The best order of 6 unequal ions in a quartic well

6 classical particles move on the x axis: 2 of kind A (charge q = 2, trap energy 0.5x⁴), 2 of kind B (charge q = 4, trap energy x⁴) and 2 of kind C (charge q = 9, trap energy 2.25x⁴). A pair at distance r adds qq′/r. Find the order in the ground state, and enclose its energy E₀.

Bounds, including the cost of other orders, are rounded outwards (lower ones down, upper ones up), and the closest rival's energy down and its slack up. Percentages come from the printed bounds.

In a fixed order each pair energy is convex in x′ − x, so it lies above its tangent at trial positions, a constant force qq′/r². The particles then decouple. With G the net force on one from the others, minimizing qx⁴/4 − Gx gives E ≥ E_trial − Σ [qx⁴/4 − Gx + ¾(G⁴/q)^(1/3)] for that whole order. Take ACBBCA at −2.38, −1.485, −0.417, 0.417, 1.485, 2.38. For each later particle, a row gives the distance, the pair energy and the force on that particle.
A₁ | 0.895, 20.1117, 22.471 | 1.963, 4.0754, 2.076 | 2.797, 2.8602, 1.023 | 3.865, 4.6572, 1.205 | 4.76, 0.8403, 0.177
C₂ | 1.068, 33.7079, 31.562 | 1.902, 18.9274, 9.951 | 2.97, 27.2727, 9.183 | 3.865, 4.6572, 1.205
B₃ | 0.834, 19.1847, 23.003 | 1.902, 18.9274, 9.951 | 2.797, 2.8602, 1.023
B₄ | 1.068, 33.7079, 31.562 | 1.963, 4.0754, 2.076
C₅ | 0.895, 20.1117, 22.471
particle | G | qx³ | slack
A₁ | −26.952 | −26.963 | 1.6×10⁻⁶
C₂ | −29.43 | −29.473 | 1.5×10⁻⁵
B₃ | −0.339 | −0.29 | 0.00055
B₄ | 0.339 | 0.29 | 0.00055
C₅ | 29.43 | 29.473 | 1.5×10⁻⁵
A₆ | 26.952 | 26.963 | 1.6×10⁻⁶
The rows' pair energies sum to 32.5448 + 84.5652 + 40.9723 + 37.7833 + 20.1117, and the trap adds 54.0295. The minimum for ACBBCA is therefore in [270.0056, 270.0069].

trial for ACBBCA | lower | upper | gap/E₀
equal spacing 1 from −2.5, matched to the equilibrium | 230 | 273 | 16%
equilibrium rounded to 0.1 | 266.8 | 270.2 | 1.3%
equilibrium rounded to 0.01 | 269.21 | 270.02 | 0.30%
equilibrium rounded to 0.001 | 270.0056 | 270.0069 | 0.00048%

The closest rival, ACABBC, taken at −2.39, −1.5, −0.63, 0.02, 0.82, 1.84, has the unbalanced forces 0.128, −0.213, −0.118, 0.026, −0.538, 0.622, so it can't go below its energy less its slack, 270.919 − 0.028 = 270.891. Certifying all 48 orders (up to reflection) at their equilibria, in interval arithmetic, took 0.04 s. The table has the lowest 14 and the highest two.
rank | order | spacings | E, at least
1 | ACBBCA | 0.89, 1.07, 0.83, 1.07, 0.89 | 270.0068
2 | ACABBC | 0.89, 0.87, 0.65, 0.80, 1.03 | 270.917
3 | ACBACB | 0.90, 1.07, 0.68, 0.91, 1.02 | 270.943
4 | ACABCB | 0.90, 0.89, 0.67, 1.09, 1.02 | 271.05
5 | ACBABC | 0.89, 1.04, 0.64, 0.64, 1.02 | 271.05
6 | ACBBAC | 0.89, 1.05, 0.81, 0.64, 0.85 | 271.07
7 | BCAACB | 1.02, 0.90, 0.53, 0.90, 1.02 | 271.96
8 | BCABAC | 1.01, 0.89, 0.65, 0.64, 0.85 | 272.02
9 | BCAABC | 1.01, 0.88, 0.50, 0.63, 1.02 | 272.10
10 | AACBBC | 0.50, 0.83, 1.09, 0.82, 1.04 | 272.27
11 | ABCBCA | 0.64, 1.01, 1.14, 1.10, 0.90 | 272.30
12 | CABBAC | 0.84, 0.63, 0.78, 0.63, 0.84 | 272.31
13 | CABABC | 0.84, 0.62, 0.62, 0.62, 1.01 | 272.35
14 | BCBAAC | 1.01, 1.07, 0.64, 0.49, 0.84 | 272.47
47 | BAACCB | 0.59, 0.47, 0.86, 1.45, 1.03 | 276.50
48 | BAABCC | 0.58, 0.45, 0.60, 1.09, 1.35 | 276.74
The first equilibrium's energy is at most 270.0069. So 270.0068 ≤ E₀ ≤ 270.0069, and the ground state is ACBBCA. Any inequivalent order costs at least 0.91 more, about 0.34% of E₀.